He⁺ in a hard sphere with an electric field and a magnetic field

In atomic units and without spin, H = ½(p + A)² − 2/r + 0.2z, with A = 0.2(−y, x, 0), in the continuum ball r < 3, with ψ = 0 at its wall. Enclose E, the lowest level with L_z = 0. Levels are counted within that sector.

Bounds are rounded outwards (lower ones and floors down, upper ones up). Gaps come from the printed numbers.

Split off U = 0.2z + 0.02(x² + y²), which is at least −0.6 in the ball. The rest, including 0.2L_z, separates, and local energies bound its first levels:
level | orbital | at least | with U = −0.6
1 | 1s | −1.998 | −2.598
2 | 2p | −0.223 | −0.823
3 | 2s | 0.050 | −0.550
4 | 3d | 0.721 | 0.121

Try f = (3 − r)Y(0, 0), where Y(ℓ, m) are normalized spherical harmonics with Condon–Shortley signs.
  zY(0, 0) = r[(√3/3)Y(1, 0)], and ⟨r⟩ = 3/2.
  (x² + y²)Y(0, 0) = r²[(2/3)Y(0, 0) − (2√5/15)Y(2, 0)], and ⟨r²⟩ = 18/7.
With ⟨½p²⟩ = 5/9 and ⟨1/r⟩ = 5/6, E ≤ 5/9 − 5/3 + 6/175 ≤ −1.076, and the variance is 1.429. Temple's bound E ≥ ⟨H⟩ − variance/(ρ − ⟨H⟩) needs a floor ρ under level 2 but above ⟨H⟩, and −0.823 is one.

To raise it, replace U by sU − 0.6(1 − s), so that every level rises with s. A floor ρ for one level then stays valid at larger s. There, each negative root of (H − ρ)v = μ(H − ρ)²v in a basis gives a floor ρ + 1/μ for one of the levels below (Lehmann). With 105 polynomials, and each s chosen beforehand from their Ritz values:
s | floor used | new floors, from level 1 | seconds, given the matrices
0.9 | 0.121 for level 4 | −2.053, −0.343, 0.080 | 0.004
1 | 0.080 for level 3 | −1.993, −0.297 | 0.004
With ρ = −0.297 as the floor for level 2, the single function f gives about −1.0768 − 1.429/0.7798, so E ≥ −3.0. Three orthogonal functions, each normalized, do better:
function | row of H | row of H² | coefficient
(3 − r)Y(0, 0) | −1.077, 0.185, 0 | 2.589, −0.097, 0.232 | 5
r(3 − r)Y(1, 0) | 0.185, 0.030, 0.702 | −0.097, 0.803, 2.798 | −4
r(3 − r)(r − 15/8)Y(1, 0) | 0, 0.702, 2.162 | 0.232, 2.798, 12.792 | 1
That mixture has ⟨H⟩ ≈ −37.299/42 ≈ −0.888, ⟨H²⟩ ≈ 74.181/42 ≈ 1.766 and variance 0.977, so −2.6 ≤ E ≤ −0.8.

Lehmann's lower bound is Temple's for the best mixture. Here it and Ritz's upper bound use polynomials in r, x, y and z that vanish at the wall, and Δ ≈ 1.70 is the distance to level 2.
degree | functions | Lehmann from −0.823 | Lehmann from −0.297 | Ritz | gap/Δ | seconds, given the matrices
1 | 1 | −6.8 | −3.0 | −1.0 | 1.2 | 0.003
2 | 3 | −3.9 | −2.7 | −1.5 | 0.71 | 0.003
3 | 6 | −3.2 | −2.48 | −1.88 | 0.35 | 0.003
4 | 10 | −2.42 | −2.18 | −1.97 | 0.12 | 0.003
5 | 15 | −2.045 | −2.022 | −1.990 | 0.019 | 0.004
7 | 28 | −1.99285 | −1.99277 | −1.99259 | 1.1e-4 | 0.004
9 | 45 | −1.99260391 | −1.99260378 | −1.99260349 | 1.7e-7 | 0.005

The best function has ⟨z⟩ ≈ −0.0508 (f has 0) and ⟨x² + y²⟩ ≈ 0.477 (f has 1.71), and its largest weights are 0.99721 on Y(0, 0), 0.00276 on Y(1, 0), 2.7e-5 on Y(2, 0) and 2.0e-7 on Y(3, 0) (uncertified).

Scaling the applied fields:
factor | steps in s | level 2's floor before | after | lower | upper
0.1 | 0 | −0.283 | −0.283 | −1.99707 | −1.99706
0.3 | 0 | −0.403 | −0.403 | −1.99671 | −1.99669
0.7 | 1 | −0.643 | −0.405 | −1.99490 | −1.99488
1 | 2 | −0.823 | −0.297 | −1.99261 | −1.99260
1.3 | 2 | −1.003 | −0.333 | −1.98955 | −1.98954